¹⁰⁶Zr in the d5/2–s1/2–d3/2–g7/2 shell model with a contact force, spin 2

¹⁰⁶Zr is modelled as 16 neutrons outside an inert ⁹⁰Zr core, in the finite basis of the orbits 1d5/2, 2s1/2, 1d3/2 and 0g7/2 at ε = 0, 1.2, 2 and 2.2 MeV. They interact only through the contact force −C b³ δ(r₁ − r₂), for oscillator orbitals of length b, with C = 50 MeV. Bound E, the lowest of the 94 levels with spin I = 2.

Bounds are rounded outwards (lower ones down, upper ones up). Gaps come from the printed numbers.

Some diagonal elements of the interaction V, in MeV:
s1/2–s1/2, J = 0: −1.60
s1/2–d3/2, J = 1, 2: 0, −0.30
s1/2–g7/2, J = 3, 4: 0, −0.20
d3/2–d3/2, J = 0, 2: −1.17, −0.23
d3/2–g7/2, J = 2…5: −0.54, 0, −0.17, 0
g7/2–g7/2, J = 0, 2, 4, 6: −1.91, −0.46, −0.22, −0.11
Between J = 0 pairs in d5/2, s1/2, d3/2, g7/2, V ≈ [−1.75, −0.65, −1.43, −0.91; −0.65, −1.60, −0.53, −0.46; −1.43, −0.53, −1.17, −0.74; −0.91, −0.46, −0.74, −1.91].

Average over all determinants of (d5/2)⁶ (s1/2)² (d3/2)⁴ (g7/2)⁴. Pair counts times means of the unrounded V are 15·(−0.350) for d5/2–d5/2, 12·(−0.187) for d5/2–s1/2, 24·(−0.291) for d5/2–d3/2, 24·(−0.131) for d5/2–g7/2, 1·(−1.600) for s1/2–s1/2, 8·(−0.187) for s1/2–d3/2, 8·(−0.115) for s1/2–g7/2, 6·(−0.389) for d3/2–d3/2, 16·(−0.131) for d3/2–g7/2 and 6·(−0.273) for g7/2–g7/2. With Σε = 19.2, this centroid, taken without regard to spin, is −8.51.

H is the sum over 120 pairs of V + (ε₁ + ε₂)/15, whose lowest eigenvalues are at least −3.901 (J = 0), −1.397 (J = 2), −1.080 (J = 0), −0.896 (J = 0), −0.805 (J = 4), −0.409 (J = 2), −0.282 (J = 4), −0.245 (J = 6), −0.167 (J = 2) and 0.029 (J = 4). So E ≥ 120·(−3.901) ≥ −468.12. By Yang's bound one pair state holds at most 16·6/(2·20) = 12/5 pairs, so filling the multiplets gives E ≥ (12/5)·(−3.901) + 12·(−1.397) + (12/5)·(−1.080) + (12/5)·(−0.896) + (108/5)·(−0.805) + 12·(−0.409) + (108/5)·(−0.282) + (156/5)·(−0.245) + 12·(−0.167) + (12/5)·0.029 ≥ −68.84.

Minimizing ⟨H⟩ over two-body density matrices that obey necessary conditions gives a lower bound. Coupled to good angular momentum, the matrix has 94 entries, with ⟨I²⟩ = 6 (which fixes the spin only on average). D, Q and G require ⟨O†O⟩ ≥ 0 for O = aa, a†a† and a†a, and T1 and T2 require ⟨O†O + OO†⟩ ≥ 0 for a†a†a† and a†a†a, in blocks labelled by the rank of O. Where a row's optimum clearly violates a block not yet imposed, one is named.
conditions | blocks, largest size | E ≥ | gap | violated eigenvalue | time
D | 7, 8 | −297.20 | 7080% | G(1): −29 | 20 ms
DQ | 14, 8 | −18.88 | 225% | G(1): −0.52 | 30 ms
DG | 15, 13 | −11.84 | 51% | Q(0): −0.35 | 60 ms
DQG | 22, 13 | −11.55 | 44% | T2(3/2): −0.026 | 70 ms
+T1 | 31, 28 | −11.55 | 44% | T2(3/2): −0.026 | 0.2 s
+T2 | 41, 89 | −11.40 | 41% | – | 2 s
From above, diagonalization (483 states, 60 ms) gives −9.75. So −11.40 ≤ E ≤ −9.75 MeV, with the lower bound from the +T2 row, whose own certificate isn't printed. Gaps to that upper bound are shares of 4.06 MeV, the depth of V's lowest eigenvalue.

In the trial state, the DQG certificate's squares make up its gap of 1.80 MeV (G 98%, Q 2%). Of its 8 G blocks, these matter most. Listed, from unrounded values, are the lowest eigenvalue at the DQ optimum, the MeV lost if the block is dropped, its squares' value in the trial state, and the main transitions in its leading square.
block | eigenvalue | loss | value | transitions
(1) | −0.52 | 0.69 | 0.08 | 34% d5/2→d5/2, 30% d3/2→d5/2, 23% s1/2→s1/2
(3) | −0.46 | 0.42 | 0.85 | 48% d5/2→d5/2, 14% d3/2→d5/2, 7% g7/2→d3/2
(5) | −0.17 | 0.34 | 0.63 | 62% g7/2→g7/2, 23% g7/2→d3/2, 9% g7/2→d5/2
(2) | −0.49 | 0.045 | 0.15 | 35% s1/2→d5/2, 25% d3/2→d5/2, 20% d5/2→s1/2

The orbits' occupations (uncertified), and the number of pairs in the fullest J = 0 state:
optimum | d5/2 | s1/2 | d3/2 | g7/2 | pairs
DQ | 5.41 | 1.48 | 3.08 | 6.04 | 4.53
DQG | 5.83 | 1.91 | 3.61 | 4.66 | 1.95
+T1 | 5.83 | 1.91 | 3.61 | 4.66 | 1.95
+T2 | 5.84 | 1.91 | 3.62 | 4.62 | 1.87
diagonalization | 5.92 | 1.95 | 3.74 | 4.39 | 1.14

The lowest level of each of these spins, with the same H, has these two lower bounds and upper bound:
I | DQG | +T2 | E ≤
0 | −11.70 | −11.66 | −11.65
2 | −11.55 | −11.40 | −9.75
4 | −11.17 | −10.75 | −9.41
6 | −10.51 | −9.67 | −9.28
8 | −9.30 | −8.14 | −7.96
10 | −6.69 | −4.94 | −4.93
Above the I = 0 level, I = 2 lies at 0.25 to 1.91, I = 4 lies at 0.90 to 2.25 and I = 6 lies at 1.98 to 2.38 MeV, and I = 8 and 10 lie above it too. A mixture of the I = 0 and 8 trial states has the same ⟨I²⟩ as I = 2 and an energy of at most −11.34, so no further positivity condition could lift that spin's bound above that energy.